Ground state of 18 particles with the Yukawa repulsion exp(−0.5r)/r in a 3D harmonic trap

18 identical classical particles move in 3 dimensions, each with the energy U = ρ²/2 at distance ρ from the centre. Each of the 153 pairs adds v = exp(−0.5r)/r, with r the straight-line distance. Enclose the lowest energy E₀ over all configurations.

Bounds, including the cost of any other n, are rounded outwards (lower ones down, upper ones up). Gaps come from the printed bounds, and shares of the gap are rounded so that they add up.

The tangent in r² at r = 2.31 gives v ≥ 0.28334 − 0.027541r² (rounded outwards). As Σ_pairs r² ≤ 18 Σρ², each particle is left with U − 0.495738ρ² ≥ 0, and E₀ ≥ 43.35.

The best of 600 numerical descents (point group D5h), with its particles grouped by ρ, and with distances and energies from the unrounded positions:
particles | ρ | nearest r | ΣU | Σv within
1 | 0 | 1.726 | 0 | 0
17 | 1.726 | 1.46 to 1.52 | 25.328 | 21.476
Pairs between rows add 4.155. The total, verified and rounded up, gives E₀ ≤ 50.959.

Let K(x, x′) = Σ_m K_m(ρ, ρ′) P_m(cos γ), with Legendre polynomials of the angle γ at the centre. If each K_m is a positive semidefinite form in a few functions of ρ, then Σ_ij K, with i = j included, is a sum of squares. Subtracting it and sharing the one-body terms among the pairs gives E₀ ≥ 153 min [v − 2K(x, x′) + W(x) + W(x′)] with W = [U − K(x, x)]/17. With functions adapted to the trial configuration above, a semidefinite program picks K at sampled positions, and the minimum is then bounded rigorously on small cells, and far out by the growth of U. Its dual, the relaxed optimum, is a pair distribution that no configuration need have. The table gives its (uncertified) particle count and mean ρ in zones cut midway between the rows above. Gaps are relative to 18a|v′(a)| = 10.3, with a = 1.46 the median nearest distance.
functions for m = 0, 1, … | relaxed optimum | lower bound | gap | seconds
3 1 1 | 0.86 at 0.32, 17.14 at 1.61 | 46.47 | 44% | 6.8
4 2 1 1 1 | 0.04 at 0.7, 17.96 at 1.61 | 49.52 | 14% | 7.7
4 3 2 2 1 1 1 | 1.09 at 0.12, 16.91 at 1.72 | 50.806 | 1.5% | 7.5
5 4 3 3 2 2 1 1 1 | 1.01 at 0.01, 16.99 at 1.73 | 50.881 | 0.76% | 10
6 4 4 3 3 2 2 2 1 1 1 0 1 | 1 at ≈0, 17 at 1.73 | 50.895 | 0.62% | 8.7

A harmonic costs nothing on a thin shell where its own sum vanishes. On the trial's largest row, the unrounded angles give Σ_ij P_m(cos γ) = 0, 0.01, 0, 0.07, 1.73, 3.66, 65.11, 32.76, 3×10⁻⁵, 14.8, 4.09, 6.02 for m = 1 to 12. Of the best kernel's gap of 0.064 (with shares from unrounded values), 53% is the trial's Σ_ij K, led by m = 5 (31%), m = 6 (15%), m = 4 (3%) and m = 10 (3%). Passing from sampled positions to whole cells loses 4%, and the rest is pairs above the minimum.

The number n of particles with ρ < 0.875 is 1 in the trial and 1 in the best kernel's relaxed optimum. Once n is fixed, pairs with two, one or no particles there can have separate minima. For n = 1 a new kernel gives 17 × 0.33239 + 136 × 0.332681 ≥ 50.895. One more kernel is made for n = 0 and one for n = 2 to 18 together (31 s in all), and each n takes the best bound from any kernel, the earlier ones included:
n | E, at least
0 | 51.123
1 | 50.895
2 | 51.015
3 | 51.171
4 to 18 | 51.325
Every ground state thus has n = 1, and any other n costs at least 0.056 more. In all, 50.895 ≤ E₀ ≤ 50.959, a gap of 0.62% against the tangent's 74%.